Raising a lower bound with batches of operators: 8 electrons in 6 orbitals of the molecule O=C=C1OO1

The molecule C₂O₃ (SMILES O=C=C1OO1, with its heavy atoms numbered from the left). Bond lengths in Å: C2–C3 1.32; O4–O5 1.42. We keep 8 electrons in 6 atom-centred combinations of RHF/6-31G* orbitals, and freeze the other 28. They are 1 = sp(C2→C3), 2 = sp(C3→C2), 3 = sp(O4→O5), 4 = sp(O5→O4), 5 = p(O4), 6 = p(O5).

Let a_p and b_p remove an up and a down electron from orbital p, and E_pq = a_p†a_q + b_p†b_q. Then H = Σ h_pq E_pq + ½ Σ (pq|rs) (E_pq E_rs − δ_qr E_ps) is defined by these rounded integrals, with h_pq = h_qp and (pq|rs) = (qp|rs) = (rs|pq). Any others are set to zero. That can drop small repulsion integrals, apart from their mean field, which we add to h. With that and the rounding, this H is only a model of the active space. Energies are in millihartree.
h11 = −2626, h22 = −3026, h33 = −4117, h44 = −4117, h55 = −3742, h66 = −3742, h12 = −656, h13 = −48, h14 = −48, h15 = 50, h16 = 50, h23 = 81, h24 = 81, h25 = −82, h26 = −82, h34 = −421, h35 = −2, h36 = −4, h45 = −4, h46 = −2, h56 = −87
(11|11) = 841, (11|22) = 574, (11|33) = 247, (11|44) = 247, (11|55) = 248, (11|66) = 248, (22|22) = 850, (22|33) = 330, (22|44) = 330, (22|55) = 321, (22|66) = 321, (33|33) = 925, (33|44) = 490, (33|55) = 756, (33|66) = 395, (44|44) = 925, (44|55) = 395, (44|66) = 756, (55|55) = 797, (55|66) = 340, (66|66) = 797
(12|12) = 16, (23|23) = 3, (24|24) = 3, (25|25) = 2, (26|26) = 2, (34|34) = 15, (35|35) = 53, (36|36) = 2, (45|45) = 2, (46|46) = 53, (56|56) = 2
(11|12) = 15, (11|13) = −2, (11|14) = −2, (11|15) = 7, (11|16) = 7, (11|23) = 11, (11|24) = 11, (11|25) = −8, (11|26) = −8, (11|34) = 5, (11|35) = 2, (11|36) = 2, (11|45) = 2, (11|46) = 2, (11|56) = 5, (22|12) = 11, (22|13) = 3, (22|14) = 3, (22|23) = 18, (22|24) = 18, (22|25) = −6, (22|26) = −6, (22|34) = 11, (22|35) = 2, (22|46) = 2, (22|56) = 5, (33|12) = −10, (33|13) = −6, (33|14) = 3, (33|15) = 3, (33|16) = −4, (33|23) = −16, (33|24) = −12, (33|25) = 2, (33|26) = 5, (33|34) = 13, (33|35) = −2, (44|12) = −10, (44|13) = 3, (44|14) = −6, (44|15) = −4, (44|16) = 3, (44|23) = −12, (44|24) = −16, (44|25) = 5, (44|26) = 2, (44|34) = 13, (44|46) = −2, (55|12) = −8, (55|13) = −4, (55|14) = 3, (55|15) = 4, (55|16) = −4, (55|23) = −11, (55|24) = −7, (55|25) = 2, (55|26) = 4, (55|34) = −2, (55|35) = −2, (55|56) = −5, (66|12) = −8, (66|13) = 3, (66|14) = −4, (66|15) = −4, (66|16) = 4, (66|23) = −7, (66|24) = −11, (66|25) = 4, (66|26) = 2, (66|34) = −2, (66|46) = −2, (66|56) = −5
(12|23) = 2, (12|24) = 2, (23|24) = 2, (23|34) = −2, (24|34) = −2, (25|35) = −2, (26|46) = −2, (34|56) = 4, (35|36) = 4, (35|46) = 10, (36|45) = 2, (45|46) = 4

E₀ is the lowest energy of this finite-basis H for 8 electrons with total spin 0. ⟨H⟩ is linear in the moments γ_pq = ⟨E_pq⟩ and Γ(pq|rs) = ⟨E_pq E_rs⟩ − δ_qr γ_ps, the spin-free one- and two-electron reduced density matrices (RDMs). As H is real, we can take the state to be real, with γ_pq = γ_qp and Γ(pq|rs) = Γ(rs|pq) = Γ(qp|sr). Minimizing ⟨H⟩ over all values of the moments that meet a chosen set of necessary conditions is a semidefinite program, and gives a lower bound (the variational 2-RDM method, or bootstrap).

Our operators are the excitations E_pq, the triplet excitations M_pq = √6 b_p†a_q, the singlet pairs S_pq = b_q a_p + b_p a_q, the triplet pairs T_pq = √6 a_q a_p, the hole pairs S† and T†, and c_p = √2 a_p and c†. The square roots only clear fractions. Averaging a state over all directions of its spin leaves γ and Γ unchanged, so we always do so, for trial states too. Then γ and Γ determine the averages of our operators' products.

The N-representability conditions that we impose are:
- Sum rules, two for the number of electrons and one for the total spin: Σ γ_pp = 8, Σ_r Γ(pq|rr) = 7γ_pq and Σ_r Γ(pr|rq) = −2γ_pq.
- Box bounds: 0 ≤ γ_pp ≤ 2, 0 ≤ Γ(pp|qq) ≤ 4, and any other γ is within ±1 and Γ within ±2.
- ⟨A†A⟩ ≥ 0 for each single operator A above.
- The square O†O has ⟨O†O⟩ ≥ 0 for every real combination O of the operators in a chosen basis, so that their moment matrix ⟨A†B⟩ is positive semidefinite. It has a block for each type of operator, and the constant 1 counts as type E. Complete blocks give the P (S, T), Q (S†, T†) and G (E, M) conditions.

This H is small enough to diagonalize, so we do that first. To make a trial state, we take the main kets of the exact lowest state, and optimize and round their amplitudes. This trial state, which we don't normalize, gives an upper bound. In its kets, pq creates the singlet pair a_p†b_q† + a_q†b_p†, and pp creates a_p†b_p†.
ψ = 200|12 34 55 66⟩ + 190|11 34 55 66⟩ + 174|22 34 55 66⟩ + 154|12 33 55 66⟩ + 154|12 44 55 66⟩ + 146|11 33 55 66⟩ + 146|11 44 55 66⟩ + 133|22 33 55 66⟩ + 133|22 44 55 66⟩ − 23|11 23 55 66⟩ − 23|11 24 55 66⟩ + 23|13 22 55 66⟩ + 23|14 22 55 66⟩ + 20|11 25 34 66⟩ + 20|11 26 34 55⟩ + 19|11 25 33 66⟩ + 19|11 26 44 55⟩ − 19|15 22 34 66⟩ − 19|16 22 34 55⟩ − 18|15 22 33 66⟩ − 18|16 22 44 55⟩ + 12|11 25 44 66⟩ + 12|11 26 33 55⟩ − 12|15 22 44 66⟩ − 12|16 22 33 55⟩ − 9|11 33 44 55⟩ − 9|11 33 44 66⟩ − 9|12 33 44 55⟩ − 9|12 33 44 66⟩ − 8|22 33 44 55⟩ − 8|22 33 44 66⟩ − 5|11 33 44 56⟩ − 5|12 33 44 56⟩ − 4|22 33 44 56⟩ + 3|11 22 55 66⟩ − 2|11 22 33 56⟩ − 2|11 22 34 56⟩ + 2|11 22 35 66⟩ + 2|11 22 36 55⟩ + 2|11 22 45 66⟩ + 2|11 22 46 55⟩
Its energy is U ≈ −18809.811, and its correlation energy, counted from the determinant of its most occupied natural orbitals, is 37. The orbitals hold 1.05, 0.98, 1.00, 1.00, 1.99 and 1.99 electrons, each rounded separately. By the gap we mean U minus the lower bound, and by a gain or loss a rise or fall of the lower bound. We also solve with complete blocks beforehand, and use that bound and E₀ to judge our progress and decide when to stop.

We start with these operators in the basis:
Complete blocks: E, M
The bound is then −18816.86.

For a large molecule, one solve for each operator is too slow, so here we add batches of up to 7. A candidate is an operator or small group that would give its block a negative eigenvalue at the minimizer, and its square is that of the lowest eigenvector. In each round we shortlist up to 80 candidates, by cheap estimates that use ψ. Choices are made before rounding, and ties or very near ties are broken arbitrarily. Gains, losses and computed bounds follow from the rounded gaps, so a very small gain or loss shows as zero. Moments, matrix entries, weights and other diagnostics are each rounded from unrounded values, so they can disagree in the last digits, or show as zero when small. Numbers are computed in floating point unless they are called proved. Proved bounds are rounded outwards, and the windows between them come from the printed numbers, as do percentages. By the minimizer we mean the optimal moments, taken near their analytic centre if they aren't unique.

If a square averages to −v at the minimizer, forcing it up to zero should raise the bound by about kv²/2, where k is its stiffness. A new operator often gains more than that, since it allows other squares too. One extra solve gives the stiffness of every square: 1/k = gᵀ(∇²Φ)⁻¹g, where g is the gradient of that average with respect to the independent moments, and Φ = −μ Σ log det is the interior-point solver's barrier, summed over the blocks and scalar inequalities, at the central path's point with μ = gap/200.

Candidates can overlap, if they push the minimizer the same way. With C_ij = g_iᵀ(∇²Φ)⁻¹g_j, the overlap of two is C_ij/√(C_ii C_jj), and a batch's joint estimate is the maximum of w·v − wᵀCw/2 over weights w ≥ 0. We fill batches in several ways: by violation per operator, by estimate per operator, by whatever adds most to the joint estimate per operator, and by estimate within each of the two most promising blocks, if that gives a full batch that is new. To offset the factors √6, we divide the violations in blocks M, T and T† by 3 before comparing them. We then solve again for each batch and keep the best. The gains of single candidates and pairs are shown only for comparison, and the pairs are mostly those with the lowest and highest overlaps.

The dual solution is a certificate: it writes ⟨H⟩ as the bound plus nonnegative terms, such as weighted squares. A term's slack is its value in ψ, so the slacks add up to the gap and show where the bound, or ψ, falls short. In a tight certificate, an operator's square can therefore have a large weight only if the operator nearly annihilates ψ. A certificate's split into squares isn't unique, so squares that we quote in different places can come from different splits.

Round 1. The gap is 7.05.
The off-diagonal moments that lower the minimizer's energy most, relative to ψ, are Γ(35|35) = −0.09 (−0.02 in ψ; coefficient 53 in ⟨H⟩, counting every term with this moment), Γ(46|46) = −0.09 (−0.02 in ψ; coefficient 53 in ⟨H⟩), γ56 = 0.002 (−0.009 in ψ; coefficient −174 in ⟨H⟩) and γ25 = 0.1055 (0.1021 in ψ; coefficient −164 in ⟨H⟩).
The candidates in any of the batches:
add | lowest eigenvector of the enlarged matrix | eigenvalue −v | eigenvector's square in ψ | k | kv²/2 | gain
S33†, S55† | S55† + 0.2 S33† | −0.042 | 0.023 | 1800 | 1.6 | 2.22
S33†, S55†, S66† | 0.7 S55† + 0.7 S66† + 0.3 S33† | −0.086 | 0.035 | 570 | 2.1 | 3.45
S34†, S44† | 0.8 S44† + 0.6 S34† | −0.016 | 0.0064 | 5800 | 0.74 | 0.77
S34†, S44†, S55†, S66† | 0.6 S66† + 0.6 S55† + 0.5 S44† + 0.2 S34† | −0.10 | 0.021 | 580 | 2.9 | 3.73
S44†, S66† | S66† + 0.2 S44† | −0.042 | 0.023 | 1800 | 1.6 | 2.22
T23†, T34† | T34† + 0.1 T23† | −0.028 | 0.0005 | 11000 | 4.3 | 2.24
Some pairs of them:
one | other | overlap | gain from both
S33†, S55† | S44†, S66† | 0.29 | 3.94
S33†, S55†, S66† | S34†, S44† | 0.30 | 5.10
S34†, S44† | T23†, T34† | 0.07 | 2.36
The batches:
filled by | candidates | sum of estimates | joint estimate | gain
most violated | S33†, S55†, S66†; S34†, S44†; T23†, T34† | 7.14 | 5.7 | 5.31
highest estimates | T23†, T34†; S33†, S55†; S44†, S66† | 7.5 | 5.8 | 4.90
best joint estimate | T23†, T34†; S34†, S44†, S55†, S66† | 7.2 | 6.2 | 4.60
We keep S33†, S34†, S44†, S55†, S66†, T23† and T34†. The operator S34† + S44† puts an electron into the bonding combination of sp(O4→O5) and sp(O5→O4), φ3 + φ4 (where φ_p is orbital p), which already holds 1.96 electrons. So its square averages to only 0.076 in ψ, against 1.3 for S34† alone. The new certificate has S34† in the square of S34† + 0.77 S66† + 0.74 S44† + 0.68 S55† + …, with weight 20.

Round 2. The gap is 1.736.
Terms with most slack, taking at most one from each block: the square of E11 + 0.99 E22 − 0.15 E33 − 1.7 + … with weight 548 has 0.50; the square of M22 − 0.68 M44 − 0.6 M21 − 0.6 M34 + … with weight 34 has 0.12.
The candidates in any of the batches:
add | eigenvector | −v | in ψ | k | kv²/2 | gain
S11† | 0.6 S34† + 0.4 S44† + 0.4 S66† + 0.03 S11† + … | −0.00089 | 0.0019 | 22000 | 0.009 | 0.019
S11†, S12† | 0.6 S11† + 0.5 S12† + 0.4 S34† + 0.3 S33† + … | −0.025 | 0.0022 | 140 | 0.044 | 0.034
S12†, S22† | 0.5 S22† + 0.5 S12† + 0.4 S34† + 0.3 S33† + … | −0.024 | 0.0021 | 150 | 0.043 | 0.032
S13† | 0.6 S66† − 0.5 S55† − 0.4 S33† − 0.1 S13† + … | −0.0015 | 0.00051 | 6400 | 0.007 | 0.005
S14† | 0.7 S66† − 0.5 S55† + 0.5 S44† + 0.1 S14† + … | −0.0015 | 0.00052 | 6500 | 0.007 | 0.009
S23† | 0.6 S66† − 0.5 S55† − 0.4 S33† + 0.1 S23† + … | −0.0017 | 0.00055 | 5900 | 0.009 | 0.005
S24† | 0.7 S66† − 0.4 S55† + 0.4 S44† − 0.1 S24† + … | −0.0017 | 0.00050 | 6200 | 0.009 | 0.007
S35† | 0.7 S35† − 0.5 S66† + 0.4 S55† + 0.3 S33† + … | −0.0010 | 0.00022 | 19000 | 0.010 | 0.012
S36† | 0.6 S66† − 0.5 S36† − 0.5 S55† + 0.3 S44† + … | −0.0014 | 0.00049 | 9700 | 0.010 | 0.006
S45† | 0.6 S66† + 0.5 S45† − 0.4 S55† − 0.3 S33† + … | −0.0015 | 0.00048 | 8800 | 0.010 | 0.007
T12† | 0.7 T12† − 0.7 T34† − 0.09 T23† | −0.00042 | 0.00024 | 7300 | 0.001 | 0.000
T13† | 0.9 T34† − 0.3 T13† − 0.2 T23† | −0.0013 | 0.0014 | 8900 | 0.008 | 0.019
T14† | T34† + 0.1 T14† + 0.04 T23† | −0.0010 | 0.00014 | 88000 | 0.044 | 0.077
T24† | T34† − 0.1 T24† + 0.03 T23† | −0.0010 | 0.00014 | 110000 | 0.055 | 0.098
T35† | T35† − 0.2 T34† − 0.1 T23† | −0.0010 | 0.00021 | 43000 | 0.022 | 0.046
T36† | 0.8 T34† + 0.5 T36† + 0.05 T23† | −0.00074 | 0.00013 | 13000 | 0.004 | 0.009
T46† | 0.8 T34† − 0.6 T46† + 0.06 T23† | −0.0010 | 0.00004 | 16000 | 0.008 | 0.017
Some pairs of them:
one | other | overlap | gain from both
S13† | S23† | 0.96 | 0.012
S14† | S24† | 0.94 | 0.019
T14† | T24† | 0.22 | 0.113
T35† | T36† | −0.42 | 0.062
The batches:
filled by | candidates | sum of estimates | joint estimate | gain
most violated | S11†, S12†; S23†; S24†; S14†; S45†; S13† | 0.086 | 0.053 | 0.085
highest estimates | T24†; T14†; T35†; S12†, S22†; S45†; S35† | 0.184 | 0.21 | 0.360
best joint estimate | T24†; T35†; T14†; S45†; S12†, S22†; T36† | 0.178 | 0.22 | 0.377
block T† only | T24†; T14†; T35†; T46†; T13†; T36†; T12† | 0.142 | 0.14 | 0.523
block S† only | S12†, S22†; S45†; S35†; S36†; S11†; S24† | 0.091 | 0.059 | 0.132
We keep T12†, T13†, T14†, T24†, T35†, T36† and T46†. To see why T34† and T24† go together, note that T34†|14 22 55 66⟩ = T24†|12 34 55 66⟩. These kets have amplitudes 23 and 200 in ψ, so they cancel in T34† − 0.12 T24†. Its square averages to 0.00065 in ψ, against 0.027 for T34† alone. The new certificate has T24† in the square of T34† + 0.85 T46† − 0.5 T12† − 0.14 T24† + …, with weight 104, and its cross terms with T24† supply −75 of the coefficient −164 of γ26 in ⟨H⟩.

Round 3. The gap is 1.213.
Terms with most slack: the square of E11 + 0.89 E22 − 0.08 E44 − 2.04 + … with weight 499 has 0.31; the square of M34 − 0.98 M33 − 0.96 M43 + 0.82 M63 + … with weight 17 has 0.09.
The candidates in any of the batches:
add | eigenvector | −v | in ψ | k | kv²/2 | gain
S11, S12, S22 | 0.8 S12 − 0.5 S22 − 0.4 S11 | −0.0010 | 0.00058 | 58000 | 0.029 | 0.029
S11†, S12† | 0.6 S11† + 0.5 S12† + 0.5 S34† + 0.3 S33† + … | −0.030 | 0.0027 | 110 | 0.050 | 0.052
S12†, S22† | 0.5 S22† + 0.5 S12† + 0.5 S34† + 0.3 S33† + … | −0.029 | 0.0026 | 120 | 0.050 | 0.045
S13† | 0.7 S55† − 0.5 S66† + 0.4 S33† + 0.1 S13† + … | −0.0017 | 0.00054 | 8000 | 0.012 | 0.023
S14† | 0.6 S55† − 0.6 S66† − 0.4 S44† − 0.1 S14† + … | −0.0016 | 0.00054 | 8000 | 0.010 | 0.019
S23† | 0.7 S55† − 0.5 S66† + 0.4 S33† − 0.1 S23† + … | −0.0018 | 0.00056 | 7600 | 0.012 | 0.024
S24† | 0.6 S55† − 0.6 S66† − 0.4 S44† + 0.1 S24† + … | −0.0017 | 0.00056 | 7600 | 0.011 | 0.021
S35† | 0.7 S35† + 0.5 S55† − 0.4 S66† − 0.2 S44† + … | −0.0014 | 0.00033 | 23000 | 0.023 | 0.029
S36† | 0.6 S66† − 0.5 S55† − 0.5 S36† + 0.3 S44† + … | −0.0011 | 0.00030 | 20000 | 0.012 | 0.020
S46† | 0.7 S46† − 0.5 S55† + 0.4 S66† − 0.2 S33† + … | −0.0014 | 0.00032 | 22000 | 0.022 | 0.028
T45† | 0.9 T45† − 0.3 T46† − 0.3 T35† + 0.09 T36† + … | −0.0019 | 0.00063 | 37000 | 0.067 | 0.094
Some pairs of them:
one | other | overlap | gain from both
S11, S12, S22 | T45† | −0.09 | 0.126
S13† | S23† | 0.96 | 0.025
S14† | S24† | 0.96 | 0.022
S35† | T45† | 0.18 | 0.106
The batches:
filled by | candidates | sum of estimates | joint estimate | gain
most violated | S11†, S12†; S23†; S13†; S24†; S14†; S35† | 0.118 | 0.069 | 0.188
highest estimates | T45†; S12†, S22†; S35†; S46†; S23†; S13† | 0.186 | 0.13 | 0.276
best joint estimate | T45†; S12†, S22†; S46†; S11, S12, S22 | 0.168 | 0.16 | 0.257
block S† only | S12†, S22†; S35†; S46†; S23†; S13†; S36† | 0.131 | 0.076 | 0.208
We keep S12†, S13†, S22†, S23†, S35†, S46† and T45†. The operator S12† + S22† puts an electron into the bonding combination of sp(C2→C3) and sp(C3→C2), φ1 + φ2, which already holds 1.99 electrons. So its square averages to only 0.003 in ψ, against 1.1 for S12† alone. The new certificate has S12† in the square of S22† + 0.95 S12† + 0.07 S13† + 0.07 S23† + …, with weight 62, and its cross terms with S12† supply −234 of the coefficient −1312 of γ12 in ⟨H⟩.

Round 4. The gap is 0.937.
Slack in each block or other part of the certificate, leaving out any that rounds to zero: E 0.56, M 0.16, S† 0.13, T† 0.09.
The candidates in any of the batches:
add | eigenvector | −v | in ψ | k | kv²/2 | gain
S11, S12, S22 | 0.8 S12 − 0.4 S22 − 0.4 S11 | −0.0013 | 0.00058 | 85000 | 0.072 | 0.067
S11† | 0.6 S11† − 0.4 S34† − 0.4 S44† + 0.3 S12† + … | −0.0028 | 0.00045 | 1300 | 0.005 | 0.014
S14† | 0.7 S46† − 0.5 S34† − 0.4 S44† − 0.2 S14† + … | −0.00079 | 0.00090 | 120000 | 0.037 | 0.041
S16† | 0.6 S16† − 0.5 S33† + 0.5 S55† − 0.3 S34† + … | −0.0010 | 0.00055 | 5100 | 0.003 | 0.008
S24† | 0.6 S46† − 0.5 S34† − 0.4 S44† + 0.2 S24† + … | −0.0010 | 0.00079 | 100000 | 0.050 | 0.054
S25† | 0.7 S25† + 0.5 S55† + 0.4 S44† + 0.2 S66† + … | −0.0011 | 0.00042 | 4500 | 0.003 | 0.007
S36† | 0.7 S36† − 0.4 S22† − 0.4 S12† − 0.3 S34† + … | −0.0012 | 0.00050 | 12000 | 0.009 | 0.028
S45† | 0.7 S45† − 0.5 S22† − 0.5 S12† − 0.1 S46† + … | −0.0012 | 0.00010 | 9200 | 0.007 | 0.013
S56† | 0.7 S56† + 0.5 S22† + 0.5 S12† + 0.2 S55† + … | −0.0013 | 0.00024 | 10000 | 0.008 | 0.026
T16† | 0.6 T34† − 0.5 T36† − 0.4 T16† + 0.3 T45† + … | −0.00072 | 0.00045 | 5700 | 0.001 | 0.010
T25† | 0.6 T36† − 0.5 T45† − 0.4 T35† + 0.3 T25† + … | −0.00053 | 0.00039 | 21000 | 0.003 | 0.010
T26† | 0.7 T45† − 0.5 T36† + 0.3 T26† − 0.3 T46† + … | −0.00042 | 0.00038 | 28000 | 0.002 | 0.010
Some pairs of them:
one | other | overlap | gain from both
S11, S12, S22 | S56† | 0.26 | 0.079
S14† | S24† | 0.75 | 0.063
S24† | T26† | −0.05 | 0.066
T16† | T26† | −0.45 | 0.028
The batches:
filled by | candidates | sum of estimates | joint estimate | gain
most violated | S11†; S56†; S36†; S45†; S25†; S16†; S24† | 0.085 | 0.071 | 0.120
highest estimates | S24†; S14†; S11, S12, S22; S56†; S36† | 0.176 | 0.11 | 0.122
best joint estimate | S24†; S11, S12, S22; T26†; T16†; T25† | 0.128 | 0.13 | 0.143
block S† only | S24†; S14†; S56†; S36†; S45†; S11†; S25† | 0.119 | 0.071 | 0.123
We keep S11, S12, S22, S24†, T16†, T25† and T26†. The operator S12 − S11 takes an electron from the antibonding combination of sp(C3→C2) and sp(C2→C3), φ2 − φ1, which holds only 0.04 electrons. So its square averages to only 0.035 in ψ, against 1.1 for S12 alone. The new certificate has S12 in the square of S12 − 0.57 S22 − 0.53 S11, with weight 49.

With 28 operators added, the bound is −18810.605 and the gap is 0.794. We stop here, because little is left to gain in this way.

To judge what completing one block would gain, we can add up kv²/2 over the negative eigenvectors that it would have at the last minimizer:
block | lowest eigenvalue | Σ kv²/2 | gain
S | −0.0079 | 0.011 | 0.066
S† | −0.0022 | 0.022 | 0.073
T | 0.0015 | 0 | 0.000
T† | −0.00073 | 0.004 | 0.039
Completing every block, which gives all of P, Q and G, would leave a gap of 0.517. Adding the T1 and T2 conditions as well, ⟨O†O + OO†⟩ ≥ 0 for every cubic O, would leave 0.379.

The sum-of-squares certificate for the conditions that we chose, rounded to rational numbers and verified in exact arithmetic, proves E₀ ≥ −18810.606. These are some of its main squares:
weight | operator | slack
536 | E11 − 0.33 E12 + 0.31 E21 − 1.28 + … | 0.17
313 | E22 + 0.47 E12 − 0.44 E21 − 1.04 + … | 0.07
199 | E44 − 0.75 E33 + 0.67 E34 − 0.74 + … | 0.09
130 | S22† + 0.95 S12† + 0.08 S23† + 0.04 S13† + … | 0.01
110 | M12 + 0.79 M22 − 0.36 M11 − 0.3 M21 + … | 0.01
37 | M11 + 0.93 M22 + 0.61 M44 + 0.59 M33 + … | 0.04
The operator E11 − E12 takes an electron from the antibonding combination of sp(C2→C3) and sp(C3→C2), φ1 − φ2, which holds only 0.04 electrons. So its square averages to only 0.043 in ψ, against 1.6 for E11 alone.

With the trial state, we have proved −18810.606 ≤ E₀ ≤ −18809.810, a window of 0.796, or 2.2% of ψ's correlation energy. Our earlier diagonalization gave E₀ ≈ −18810.189, so the lower bound is off by 0.417 and the upper by 0.379.